Two equal rooms joined by three doors

The hard box 0 < x < 10, 0 < y < 8 has a thin hard wall at x = 5, open for 0 < y < 1, 2 < y < 4 and 6 < y < 8. Bound the lowest levels of the continuum −∇².

Bounds, including those on the lowest level's shift, are rounded outwards (lower ones down, upper ones up). Gaps and the shift come from the printed numbers.

Without the wall, the first levels are 41π²/1600 = 0.2529 and 89π²/1600 = 0.548997. With the doors shut, the first is 89π²/1600 = 0.548997. At energy E, the mode sin qy with q = mπ/8 has κ = √(q² − E), and with unit value at the wall and zero at both ends, its slope drops there by D = 2κ coth 5κ.

Weinstein's method lowers the levels by relaxing ψ = 0 on the wall to the single condition ∫gψ dy = 0. Take g = 3 on (1, 1.25), 3 on (1.25, 1.75), 10 on (1.75, 2), 12 on (4, 4.25), 4 on (4.25, 5.75) and 6 on (5.75, 6), so that G = ∫g sin qy dy = [3 cos(q) + 7 cos(7q/4) − 10 cos(2q) + 12 cos(4q) − 8 cos(17q/4) + 2 cos(23q/4) − 6 cos(6q)]/q. At E = 0.478:

m | κ | D | G | G²/D ≤
1 | 0.56902i | −3.725 | 12.400 | −41.27
2 | 0.3726 | 0.7820 | −1.346 | 2.32
3 | 0.9539 | 1.908 | 0.100 | 0.01
4 | 1.4105 | 2.821 | 7.827 | 21.72
5 | 1.8377 | 3.675 | −0.339 | 0.04
6 | 2.2525 | 4.505 | −4.349 | 4.20
7 | 2.6605 | 5.321 | −4.358 | 3.57
8 | 3.0646 | 6.129 | −2.003 | 0.66
9 | 3.466 | 6.932 | 2.192 | 0.70
10 | 3.8657 | 7.731 | −1.406 | 0.26

The later terms add at most 7.68, for a total of at most −0.11. A negative total means that the constraint removes the one level below E, so λ₁ ≥ 0.478. From above, let ψ solve −∇²ψ = Eψ in each room. Across the doors it is piecewise linear, with 0 at the ends and 1 at 0.5, 5 at 2.5, 6 at 3, 6 at 3.5, 3 at 6.5 and 2 at 7. Its transform is F = [4 sin(q/2) − 2 sin(q) − 10 sin(2q) + 8 sin(5q/2) + 2 sin(3q) + 12 sin(7q/2) − 12 sin(4q) − 6 sin(6q) + 8 sin(13q/2)]/q². At E = 0.492:

m | κ | D | F | F²D ≤
1 | 0.5812i | −4.842 | 9.174 | −407.5
2 | 0.35334 | 0.7492 | 3.442 | 8.9
3 | 0.9465 | 1.893 | −0.198 | 0.1
4 | 1.4055 | 2.811 | −8.499 | 203.1
5 | 1.834 | 3.668 | 0.106 | 0.1
6 | 2.2494 | 4.499 | 3.383 | 51.5
7 | 2.658 | 5.316 | 3.146 | 52.7
8 | 3.0623 | 6.125 | 0.811 | 4.1
9 | 3.464 | 6.928 | −2.003 | 27.8
10 | 3.864 | 7.728 | 0.699 | 3.8

The later terms add at most 50.8, for a total of at most −4.6. This has the sign of ∫|∇ψ|² − Eψ², so λ₁ ≤ 0.492. With several functions of each kind the sums become matrices, whose negative eigenvalues count the levels. The first row below starts afresh, with a constant g on each piece of wall and a single hat function in each door, and later rows subdivide these, most finely near the wall's tips. Levels that the first row already fixes to within 0.05% are left out.

functions g, ψ | λ₁ | λ₃ | λ₅ | λ₁'s gap/shift | time
2, 3 | 0.464 to 0.502 | 0.880 to 0.960 | 1.36 to 1.52 | 57% | 0.1 s
10, 10 | 0.4787 to 0.4865 | 0.9321 to 0.9414 | 1.428 to 1.456 | 12% | 0.2 s
18, 20 | 0.4813 to 0.4835 | 0.9352 to 0.9378 | 1.438 to 1.446 | 3.3% | 0.2 s
38, 44 | 0.48227 to 0.48246 | 0.9363 to 0.9366 | 1.441 to 1.442 | 0.29% | 0.4 s

The shift of λ₁ from the shut room is 0.06653 to 0.06673, and the table divides by the first. This shift is also the splitting from the lowest odd state, since that ignores the doors.